Relaxation rate of a birth–death process with stimulated and spontaneous emission

A count n = 0, 1, 2, … rises by one at rate b(n) = 2(n + 1) (stimulated and spontaneous emission) and falls by one at rate d(n) = 0.5n(n + 1) + 8 min(n, 1) (recombination with an excess partner + service). Bound the generator's gap Δ, with no cut-off on n.

Bounds are rounded outwards (lower ones down, upper ones up), and the constant B in Hardy's inequality is rounded up. Percentages come from the printed bounds.

For any observable f, the differences f(n+1) − f(n) decay under a tridiagonal matrix whose row n is −d(n), a(n) = b(n) + d(n+1), −b(n+1). Constants drop out, so its lowest level is Δ. A positive trial vector with successive ratios v(n) gives Chen's Barta-type bound Δ ≥ inf κ(n), κ = a(n) − d(n)/v(n−1) − b(n+1)v(n).
With v = 1, κ = n − 1 for n ≥ 1, and runs 7, 0, 1, 2, 3, 4, …. Its least value is at n = 1, and gives no bound.
With v = 5/4, κ = 0.1n² + 0.6n − 0.4 for n ≥ 1, and runs 6, 0.3, 1.2, 2.3, 3.6, 5.1, …. Its least value is at n = 1, so Δ ≥ 3/10.

From π(n+1)/π(n) = b(n)/d(n+1), the equilibrium π runs 0.733, 0.163, 0.059, 0.025, 0.011, 0.0049, 0.0020, …, with median 0. Hardy's inequality gives Δ ≥ 1/(4B), where B is the largest product of a tail's probability and the resistance Σ1/(πb) between it and the median. From the unrounded π, the largest is 0.104 × 2.22 for n ≥ 2. So Δ ≥ 1/(4 × 0.231) ≥ 1.08.

To force κ ≥ x, take p(n) = b(n+1)v(n) from the pivots p(n) = a(n) − x − b(n)d(n)/p(n−1):
n | b | d | a | p at x = 2.99, rounded down | at 3.01, up
0 | 2 | 0 | 11 | 8.01 | 7.99
1 | 4 | 9 | 15 | 7.51 | 7.49
2 | 6 | 11 | 20 | 8.22 | 8.18
3 | 8 | 14 | 26 | 9.38 | 9.3
4 | 10 | 18 | 33 | 10.8 | 10.7
5 | 12 | 23 | 41 | 12.4 | 12.2
6 | 14 | 29 | 50 | 14.2 | 13.8
7 | 16 | 36 | 60 | 16.4 | 15.3
8 | 18 | 44 | 71 | 19.7 | 16.3
9 | 20 | 53 | 83 | 26.2 | 15
10 | 22 | 63 | 96 | – | 0.59
11 | 24 | 74 | 110 | – | −2903
As p(9) ≥ b(10), continue with v = 1. Then κ(10 + j) − 2.99 ≥ j + 6.01 ≥ 0, so Δ ≥ 2.99. The pivot −2903 shows that a finite block has a level at or below 3.01, so Δ ≤ 3.01.

The same two tests, with x optimized:
pivots kept | tail v | Δ ≥ | Δ ≤ | width over the best upper bound | seconds
2 | 7/6 | 1.23 | 6.68 | 182% | 0.03
4 | 1 | 2.87 | 3.92 | 35% | 0.03
6 | 1 | 2.938 | 3.22 | 9.4% | 0.02
8 | 1 | 2.989 | 3.037 | 1.6% | 0.02
10 | 1 | 2.9990 | 3.0045 | 0.18% | 0.02
12 | 1 | 2.99994 | 3.00042 | 0.016% | 0.02
14 | 1 | 3.00001 | 3.00005 | 0.0013% | 0.03

So 3.00001 ≤ Δ ≤ 3.00005, a width of 0.0013% of the upper bound. Hardy reaches 36% of that bound, and v = 5/4 reaches 10%. The test function n has ⟨b⟩/Var n ≈ 2.90/0.873, about 1.11 times that bound (uncertified).